The saturation field of the extended Hubbard model on a two-dimensional net with four-rings, 8-rings and four sites per cell

Spin-½ electrons move on an infinite two-dimensional lattice with sites A, B, C and D in each cell. Each cell's bonds, with the far end's cell offset in brackets, are of four types:
  α: A–C, A–D
  β: B–C, B–D
  γ: C–D(0,1)
  δ: B–B(1,1)
Coordination numbers are 2 for A, 4 for B, and 3 for C and D.

  H = Σ_bonds [−t T_ij + V q_i q_j] + Σ_sites (U/2) q_i²,

with T_ij = Σ_σ (c†_iσ c_jσ + h.c.) and q_i = n_i − 1. Here t = 1, V = 2 and U = 8. There is n = 1 electron per site. A field adds −ω times the total Sᶻ. What is the least ω = ω_c at which the state with all spins up is a ground state?

Bounds are rounded outwards (lower ones down, upper ones up), and Lanczos's values of Δ up; a tiny safety margin can shift even round values. Percentages come from the printed bounds.

A lower bound on ω_c. The polarized state cannot hop, and is an eigenstate of H with energy 0 per site. If one flipped spin changes H by Δ, a dilute gas of them wins for ω < −Δ. Apply S⁻_A + 4 S⁻_B − 2 S⁻_C − 2 S⁻_D, summed over the cells R with phase exp(ik·R) at k = (0, π). Lanczos's recursion from this state has the diagonal elements 0, 6, 7944/995, ≈7.8833, ≈7.5796 and squared couplings 13.6, 199/17, ≈9.2963, ≈11.796. Numbers marked ≈ are rounded from exact fractions, which the later steps use. Two vectors give Δ = 3 − √(9 + 13.6) ≤ −1.7539, and further ones −1.9939, −2.0208 and −2.0251.
A larger basis has every configuration, up to translation, that H reaches in a few steps from a flip within one site. With 152 of them, the lowest Δ is about −1.298 at k = (0, 0), −1.669 at (0, π/2), −2.028 at (0, π), −1.575 at (2π/3, −2π/3), −1.840 at (2π/3, 2π/3), −1.943 at (π, 0) and −1.617 at (π, π). At k = (0, π) the proved bounds are:
steps | configurations | ω_c is at least
1 | 16 | 1.7599
2 | 38 | 1.9983
3 | 80 | 2.0245
4 | 152 | 2.0281
6 | 382 | 2.0286
Going on to 894 configurations adds nothing at this precision.
The flip can also fall apart. A hole at k = (0, π) changes H by at most 0.7640, and a distant down electron at k = (0, 0) by at most 0.7640, which together prove nothing.

An upper bound. Spread the terms of one cell of H − ωSᶻ over equivalent places in a cluster operator h, or in several (I, II, …). The whole is then a positive sum of symmetric copies of these, so if all spins up is lowest in each, it is an exact ground state. The table has the least ω for which this was proved, with each type of term's total shared equally and with the shares optimized. In equal sharing, each of several clusters counts once for every symmetric copy that it has per cell. The equivalent sites are C ~ D. Sites are named by position, so B10 is site B of cell (1,0).
row | sites | bonds | equal weights | optimized | excess over 2.0286 | seconds
(a) | A00 C00; B00 C00; C00 D01; B00 B11 | 1α; 1β; 1γ; 1δ | 8.001 | 5.245 | 159% | 0.2
(b) | A00 B00 C00; A00 C00 D01; B00 C00 B11 | 1α 1β; 1α 1γ; 1β 1δ | 4.998 | 3.951 | 95% | 0.4
(c) | A00 C00 D01; B00 C00 B11 | 1α 1γ; 1β 1δ | 5.182 | 4.007 | 98% | 0.1
(d) | A00 B00 C00 D01; A00 B00 C00 B11 | 1α 1β 1γ; 1α 1β 1δ | 4.756 | 3.572 | 76% | 0.4
(e) | A00 B00 C00 D01; B00 C00 D00 B11 | 1α 1β 1γ; 2β 1δ | 5.879 | 3.409 | 68% | 0.3
(f) | A00 B00 C00 D01 B11 | 1α 1β 1γ 1δ | 5.715 | 3.425 | 69% | 0.3
(g) | A00 B00 C00 D00 D01 B11 | 2α 2β 1γ 1δ | 4.152 | 3.258 | 61% | 0.8
(h) | A00 B00 C00 D00 D01 B11 C11 | 2α 3β 1γ 1δ | 3.662 | 3.195 | 57% | 3
(i) | B00 C10 A11 B11 C11 D11 B22 | 2α 2β 1γ 2δ | 5.180 | 2.473 | 22% | 2

Row (a), with sites numbered from 1 as listed, has bonds α 12 in I, β 12 in II, γ 12 in III and δ 12 in IV. At ω = 5.25, take
  h on I = −2 T_12 + 4 q_1² − 0.558 q_2² + 4 q_1 q_2 − 5.25 Sᶻ_1 − 3.5 Sᶻ_2.
  h on II = −2 T_12 + 0.261 q_1² + 6.018 q_2² + 4 q_1 q_2 − 2.625 Sᶻ_1 − 3.5 Sᶻ_2.
  h on III = −T_12 + 2.54(q_1² + q_2²)/2 + 2 q_1 q_2 − 3.5(Sᶻ_1 + Sᶻ_2)/2.
  h on IV = −T_12 + 3.739(q_1² + q_2²)/2 + 2 q_1 q_2 − 2.625(Sᶻ_1 + Sᶻ_2)/2.
All spins up has −4.375, −3.0625, −1.75 and −1.3125. With Sᶻ lower by ½, 1, 3/2, … the lowest levels exceed that by about 0.54, 0.004, 5.56, 8.75 on I; 0.98, 0.003, 4.41, 6.13 on II; 1.15, 0.002, 2.90, 3.50 on III; 1.53, 0.001, 2.84, 2.63 on IV. So ω_c ≤ 5.25. The table's 5.245 has a separate certificate, not shown, with less rounded coefficients.

Row (c) has bonds α 12, γ 23 in I and β 12, δ 13 in II. At ω = 4.01, take
  h on I = −2 T_12 − T_23 + 4 q_1² + 3.474 q_2² − 0.561 q_3² + 4 q_1 q_2 + 2 q_2 q_3 − 4.01 Sᶻ_1 − 3.369 Sᶻ_2 − 1.569 Sᶻ_3.
  h on II = −2 T_12 − T_13 + 4.426 q_1² − 0.426 q_3² + 5.087 q_2² + 4 q_1 q_2 + 2 q_1 q_3 − 2.771 Sᶻ_1 − 1.239 Sᶻ_3 − 3.082 Sᶻ_2.
All spins up has −4.474 and −3.546. The levels exceed that by about 0.0009, 0.002, 0.82, 2.35, 7.20, 8.95 on I; 0.001, 0.002, 0.68, 1.80, 5.76, 7.09 on II. So ω_c ≤ 4.01. The table's 4.007 has a separate certificate.

Row (e) has bonds α 13, β 23, γ 34 in I and β 12 13, δ 14 in II. At ω = 3.41, take
  h on I = −2 T_13 − 1.268 T_23 − T_34 + 4 q_1² − 0.026 q_2² + 5.147 q_3² + 0.808 q_4² + 4 q_1 q_3 − 1.311 q_2 q_3 + 2 q_3 q_4 − 3.41 Sᶻ_1 − 0.587 Sᶻ_2 − 4.664 Sᶻ_3 − 1.052 Sᶻ_4.
  h on II = −0.732(T_12 + T_13)/2 − T_14 + 3.872 q_1² + 0.154 q_4² + 2.045(q_2² + q_3²)/2 + 5.311(q_1 q_2 + q_1 q_3)/2 + 2 q_1 q_4 − 1.568 Sᶻ_1 − 1.255 Sᶻ_4 − 1.104(Sᶻ_2 + Sᶻ_3)/2.
All spins up has −4.8565 and −1.9635. The levels exceed that by about 0.0007, 0.0008, 0.53, 0.74, 2.49, 2.83, 8.60, 9.71 on I; 0.52, 0.0004, 0.47, 0.0008, 0.96, 1.15, 3.18, 3.93 on II. So ω_c ≤ 3.41. The table's 3.409 has a separate certificate.

Row (g) has bonds α 13 14, β 23 24, γ 35, δ 26. At ω = 3.26, take
  h = −1.516 T_13 − 0.484 T_14 − 1.855 T_23 − 0.145 T_24 − T_35 − T_26 + 4 q_1² + 3.488 q_2² + 0.512 q_6² + 7.57 q_3² + 0.676 q_4² − 0.246 q_5² + 2.512 q_1 q_3 + 1.488 q_1 q_4 + 0.906 q_2 q_3 + 3.094 q_2 q_4 + 2 q_3 q_5 + 2 q_2 q_6 − 3.26 Sᶻ_1 − 1.998 Sᶻ_2 − 1.262 Sᶻ_6 − 5.204 Sᶻ_3 − 0.491 Sᶻ_4 − 0.825 Sᶻ_5.
All spins up has −6.52. The levels exceed that by about 0.05, 0.001, 0.002, 0.009, 0.44, 0.90, 2.80, 3.46, 5.79, 6.42, 12.10, 13.04. So ω_c ≤ 3.26. The table's 3.258 has a separate certificate.

Row (i) is best, and equal weights reach only 3.662. Result: 2.0286 ≤ ω_c ≤ 2.473. So no larger complex can lie more than 0.4444 per flip below the best of the trial states. The upper bound comes from row (i), by a separate certificate that is not shown.